Bounds on the spin states of a dimer of face-sharing t₂g ions with seven electrons

The cluster has six orbitals and seven electrons, with model parameters in eV:
- ion A: orbitals a, e and e′ at ε = 0, with a raised by 0.3; U = 2.5, J = 0.5
- ion B: orbitals a, e and e′ at ε = −2, with a raised by 0.3; U = 2.5, J = 0.5
Each atom has Σ εᵢnᵢ + U Σ nᵢ↑nᵢ↓, plus Kanamori's (U − 5J/2)nᵢnⱼ − 2J Sᵢ·Sⱼ + J(c†ᵢ↑c†ᵢ↓cⱼ↓cⱼ↑ + h.c.) for each pair of its orbitals. The hopping −t Σσ (c†ᵢσ cⱼσ + h.c.) has t = 0.6 for A(a)–B(a); t = −0.15 for A(e)–B(e) and A(e′)–B(e′).

E(S) is this finite model's lowest energy with total spin S, measured from 4.1 eV, the rounded minimum without hopping. Which spin is lowest, and how much of the Hilbert space does a proof need?

Bounds are rounded outwards (lower ones down, upper ones up, after a tiny safety margin that can shift even round values). Unless stated otherwise, differences and percentages come from the printed numbers.

Write n(s) for an atom with n electrons and spin s. The atomic multiplets used below are
- A: 2(1) at 1 and 1.3; 2(0) at 2; 3(3/2) at 3.3; 3(1/2) at 4.717 and 4.8; 4(1) at 8.8 and 9.1
- B: 3(3/2) at −2.7; 3(1/2) at −1.283, −1.2, −0.2 and −0.117; 4(1) at 0.8 and 1.1; 4(0) at 1.8 and 2.1; 5(1/2) at 5.3 and 5.6

Sort the states of spin S into classes by the multiplet on each atom. If a state's parts have lengths xₖ, then ⟨H⟩ ≥ Σ fₖxₖ² − 2Σ τₖₗxₖxₗ, where fₖ is class k's atomic energy and τₖₗ, for l < k, is the norm of the hopping between two classes. So this comparison matrix's lowest eigenvalue bounds E(S) from below. H also conserves the parity of the electron count in each of {A(a), B(a)}, {A(e), B(e)} and {A(e′), B(e′)}, so each parity sector can have its own matrix, and E(S) is at least the least of their bounds. Numerically a lowest state lies in (even, odd, even) for S = 1/2 and 5/2 and (even, even, odd) for S = 3/2. There the matrix has 40 classes for S = 1/2, 16 classes for S = 3/2 and two classes for S = 5/2, of which the table lists the main ones.

class | A B | f | τ to earlier rows, S = 1/2 | τ to earlier rows, S = 3/2 | τ to earlier rows, S = 5/2 | x² at the bound, S = 1/2 | true weight
1 | 3(3/2) 4(1) | 0 | – | – | – | 0.872 | 0.891
2 | 3(3/2) 4(0) | 1 | no such state | – | no such state | – | –
3 | 3(1/2) 4(1) | 1.5 | – | – | no such state | 0.008 | 0.003
4 | 3(1/2) 4(1) | 1.717 | – | – | no such state | 0.001 | 0.0004
5 | 4(1) 3(3/2) | 2 | 0.0500 to 1, 0.187 to 3, 0.603 to 4 | 0.100 to 1, 0.148 to 3, 0.477 to 4 | 0.150 to 1 | 0.002 | 0.0009
6 | 2(1) 5(1/2) | 1 + 5.6 − 4.1 = 2.5 | 0.693 to 1, 0.245 to 3, 0.0653 to 4 | 0.548 to 1, 0.424 to 2, 0.490 to 3, 0.131 to 4 | no such state | 0.064 | 0.062
7 | 2(1) 5(1/2) | 1.3 + 5.3 − 4.1 = 2.5 | 0.173 to 1, 0.0810 to 3 | 0.137 to 1, 0.106 to 2, 0.162 to 3 | no such state | 0.006 | 0.005
8 | 3(1/2) 4(0) | 2.5 | 0.424 to 6, 0.140 to 7 | no such state | no such state | 0.007 | 0.004
9 | 3(1/2) 4(0) | 2.717 | 0.160 to 6 | no such state | no such state | 0.001 | 0.0006
10 | 2(0) 5(1/2) | 3.5 | 0.735 to 3, 0.160 to 4, 0.424 to 8, 0.131 to 9 | no such state | no such state | 0.001 | 0.00002
11 | 4(1) 3(1/2) | 3.5 | 0.187 to 1, 0.0750 to 3, 0.213 to 4, 0.173 to 8, 0.639 to 9 | 0.148 to 1, 0.168 to 2, 0.150 to 3, 0.426 to 4 | no such state | 0.004 | 0.003
12 | 4(1) 3(1/2) | 3.717 | 0.603 to 1, 0.213 to 3, 0.0182 to 4, 0.369 to 8, 0.0446 to 9 | 0.477 to 1, 0.369 to 2, 0.426 to 3, 0.0364 to 4 | no such state | 0.024 | 0.023
13 | 4(1) 3(1/2) | 4.5 | 0.122 to 1, 0.0573 to 3, 0.0992 to 8 | 0.0968 to 1, 0.0750 to 2, 0.115 to 3 | no such state | 0.001 | 0.0007
14 | 4(1) 3(1/2) | 4.883 | 0.341 to 1, 0.121 to 3, 0.0322 to 4, 0.209 to 8, 0.0788 to 9 | 0.270 to 1, 0.209 to 2, 0.241 to 3, 0.0643 to 4 | no such state | 0.005 | 0.004
the rest | … | … | … | … | … | 0.004 | 0.002

With their entries unrounded, the whole matrices' lowest eigenvalues are at least −0.3462, −0.2542 and −0.0112. Next, keep all states below a cut in f. Alone they give an upper bound. Keeping their coupling to the rest, whose own block is replaced by floors from its comparison matrix, gives a lower bound. For S = 1/2 the cuts keep 3, 64, 169 and 204 of 210 states. The last row is a verified diagonalization, and the others took 0.8 s in all.

method | E(1/2) | E(3/2) | E(5/2)
classes by charge alone | ≥ −0.764 | ≥ −0.606 | ≥ −0.167
classes by multiplet | ≥ −0.347 | ≥ −0.255 | ≥ −0.012
classes by multiplet and parity | ≥ −0.347 | ≥ −0.255 | ≥ −0.012
cut at 1 eV | [−0.347, 0.001] | [−0.255, 0.001] | [−0.012, 0.001]
cut at 3 eV | [−0.347, −0.199] | [−0.239, −0.141] | [−0.012, −0.011]
cut at 6 eV | [−0.333, −0.329] | [−0.239, −0.237] | [−0.012, −0.011]
cut at 10 eV | [−0.332, −0.331] | [−0.239, −0.238] | [−0.012, −0.011]
all states | [−0.3315, −0.3314] | [−0.2386, −0.2385] | [−0.0112, −0.0111]

For S = 1/2 the multiplet bound in the sector shown misses the last row's upper end by 0.0148 eV, or 4.5% of |E(1/2)|, which measures the gain from hopping. Making the true state's couplings between classes all negative accounts for 29% of the unrounded slack; that part is interference around loops of classes. The ground state is a doublet, and the quartet is 92.8 to 93.0 meV higher. Given its upper bound, the rows down to classes by multiplet already exclude the other spins shown. Successive intervals from S = 1/2 are in the ratio 1 : 2.45, where a Heisenberg coupling gives 1 : 5/3 and pure double exchange gives equal ones.

With every hopping scaled, the bound by multiplet and parity and a numerical eigenvector give these brackets.

factor | E(1/2) | E(3/2) | E(5/2) | width/|E(1/2)|
0.25 | [−0.02128, −0.02123] | [−0.01373, −0.01365] | [−0.00071, −0.00070] | 0.24%
0.5 | [−0.08529, −0.08457] | [−0.0569, −0.0558] | [−0.00281, −0.00280] | 0.85%
1.5 | [−0.805, −0.717] | [−0.626, −0.565] | [−0.04537, −0.04536] | 12%
2 | [−1.467, −1.209] | [−1.137, −1.010] | [−0.26205, −0.26204] | 21%